Weighted Anderson clusters for the spin-1 Heisenberg branched chain with biquadratic exchange

Each cell n ∈ ℤ has spins aₙ, bₙ and cₙ of length 1 (ħ = 1), and

H = Σₙ [aₙ·cₙ + cₙ·aₙ₊₁ − 2 aₙ·bₙ + 0.5 [(aₙ·cₙ)² + (cₙ·aₙ₊₁)²] − (aₙ·bₙ)²].

Bound the ground-state energy per cell, e, by sharing each coupling among its copies in a finite cluster, equally and then optimally.

Gaps come from the printed, rounded bounds.

If the translates of K add up to H, then e is at least K's lowest level. All bounds are verified and rounded outwards. On the consecutive sites c₁, a₂, b₂, c₂ (written c₁…c₂), equal shares give

K = a₂·c₂ + c₁·a₂ − 2 a₂·b₂ + (1/2) [(a₂·c₂)² + (c₁·a₂)²] − (a₂·b₂)².

For total spin 0, with c₁ + a₂ of length 0, 1 or 2, the matrix is [[−2/3, −3√3/2, −√5/6], [−3√3/2, −1, 0], [−√5/6, 0, 5/3]]. The sectors of K begin at −1 − √6 ≈ −3.4495 for total spin 0 (3 multiplets), −3.332 for 1 (6), −3.172 for 2 (6), −2.372 for 3 (3) and 0 for 4 (1). So e ≥ −3.450.

On c₁…a₃, equal shares give

K = a₂·c₂ + (1/2) [c₁·a₂ + c₂·a₃ + (a₂·c₂)²] − 2 a₂·b₂ + (1/4) [(c₁·a₂)² + (c₂·a₃)²] − (a₂·b₂)².

The lowest sectors of K begin at −3.481 for total spin 0 (6 multiplets), −3.449 for 1 (15), −3.347 for 2 (15) and −2.910 for 3 (10). So e ≥ −3.481.

The lowest multiplet has ⟨c₁·a₂⟩ = −1.38 and ⟨c₂·a₃⟩ = −1.01; ⟨(c₁·a₂)²⟩ = 2.41 and ⟨(c₂·a₃)²⟩ = 1.03. To first order, moving part of a positive coupling to a copy with a higher mean raises the level, though the joint optimum need not follow this for every copy. Optimizing and rounding gives

K = a₂·c₂ + 0.85 c₁·a₂ + 0.15 c₂·a₃ − 2 a₂·b₂ + 0.5 (a₂·c₂)² + 0.5 (c₁·a₂)² − (a₂·b₂)².

The lowest sectors of K begin at −3.279 for total spin 0, −3.393 for 1, −3.383 for 2 and −3.008 for 3. So e ≥ −3.393. This cluster's −3.392 in the table below uses the shares before rounding.

Matrix-product states of bond dimension χ give e ≤ −3.195 (χ = 2), −3.318 (χ = 4) and −3.330 (χ = 8 to 48). For 8 of the 15 clusters tried, picked by their results, the table has the lower bound with equal shares, that level's total spin, and the bound with optimized shares. A gap is the distance to −3.330 as a fraction of |e| ≈ 3.330.

cluster | spins | states | equal shares | total spin | gap | optimized | gap | time
c₁…c₂ | 4 | 81 | −3.450 | 0 | 3.6% | −3.450 | 3.6% | 0.01 s
a₁…b₂ | 5 | 243 | −3.461 | 0 | 3.9% | −3.461 | 3.9% | 0.01 s
b₁…c₂ | 5 | 243 | −3.450 | 1 | 3.6% | −3.450 | 3.6% | 0.01 s
c₁…a₃ | 5 | 243 | −3.481 | 0 | 4.5% | −3.392 | 1.9% | 0.03 s
a₁…c₂ | 6 | 729 | −3.409 | 2 | 2.4% | −3.365 | 1.1% | 0.09 s
c₁…c₃ | 7 | 2187 | −3.380 | 1 | 1.5% | −3.348 | 0.54% | 0.1 s
c₁…a₄ | 8 | 6561 | −3.430 | 1 | 3.0% | −3.347 | 0.51% | 0.9 s
a₁…c₃ | 9 | 19683 | −3.372 | 3 | 1.3% | −3.344 | 0.42% | 5 s

So −3.344 ≤ e ≤ −3.330. The lower bound comes from the row a₁…c₃, by a separate certificate that is not printed. Optimized, a₁…c₂ already beats the −3.372 of nine spins with equal shares. The cluster a₁…b₂, which cuts c₀·a₁, (c₀·a₁)² on the left and a₂·c₂, (a₂·c₂)² on the right, leaves an optimized gap of 0.131, which is 2.1 times the 0.062 of c₁…a₃, which cuts a₁·c₁, (a₁·c₁)² on the left and a₃·c₃, a₃·b₃, (a₃·c₃)², (a₃·b₃)² on the right. On c₁…c₃ optimizing gains 0.032. With the rest kept equal, reweighting aₙ·cₙ and cₙ·aₙ₊₁ alone recovers 99.9% of the unrounded gain; aₙ·bₙ alone, under 0.1%; (aₙ·cₙ)² and (cₙ·aₙ₊₁)² alone, 87%; (aₙ·bₙ)² alone, under 0.1% (separate gains need not add up).

On a₁…c₃, the rounded shares below, listed from left to right, prove e ≥ −3.345. This cluster's −3.344 in the table above uses the shares before rounding. At the optimum, some state of the lowest level gives all copies of a term one mean. The means are uncertified.

term | copies' means at equal shares | new shares | common mean at the optimum | trial state
aₙ·cₙ | −1.23, −1.16, −1.41 | 0.12, 0.56, 0.32 | −1.245 | −1.215
cₙ·aₙ₊₁ | −1.24, −1.22 | 0.49, 0.51 | −1.234 | −1.215
aₙ·bₙ | 0.98, 0.94, 0.92 | −0.14, −1.01, −0.85 | 0.949 | 0.955
(aₙ·cₙ)² | 2.05, 1.95, 2.34 | 0.05, 0.25, 0.2 | 2.074 | 2.029
(cₙ·aₙ₊₁)² | 2.02, 1.92 | 0.27, 0.23 | 2.038 | 2.029
(aₙ·bₙ)² | 1.01, 1.03, 1.04 | −0.16, −0.46, −0.38 | 1.022 | 1.019

Periodic rings have the uncertified energies per cell −3.3222 for 2 cells (above [−3.344, −3.330]) and −3.3299 for 3 (above).

With coupling J on (aₙ·bₙ)², the cluster c₁…a₃ has these rounded best shares. The upper bounds use χ ≤ 16.

J | equal-share bound | shares of cₙ·aₙ₊₁ | (cₙ·aₙ₊₁)² | e ≥ | e ≤
−0.25 | −2.731 | 0.9, 0.1 | 0.5, 0 | −2.620 | −2.570
−0.5 | −2.981 | 0.9, 0.1 | 0.5, 0 | −2.876 | −2.823
−1.5 | −3.981 | 0.65, 0.35 | 0.4, 0.1 | −3.921 | −3.843
−2 | −4.524 | 0.5, 0.5 | 0.35, 0.15 | −4.499 | −4.371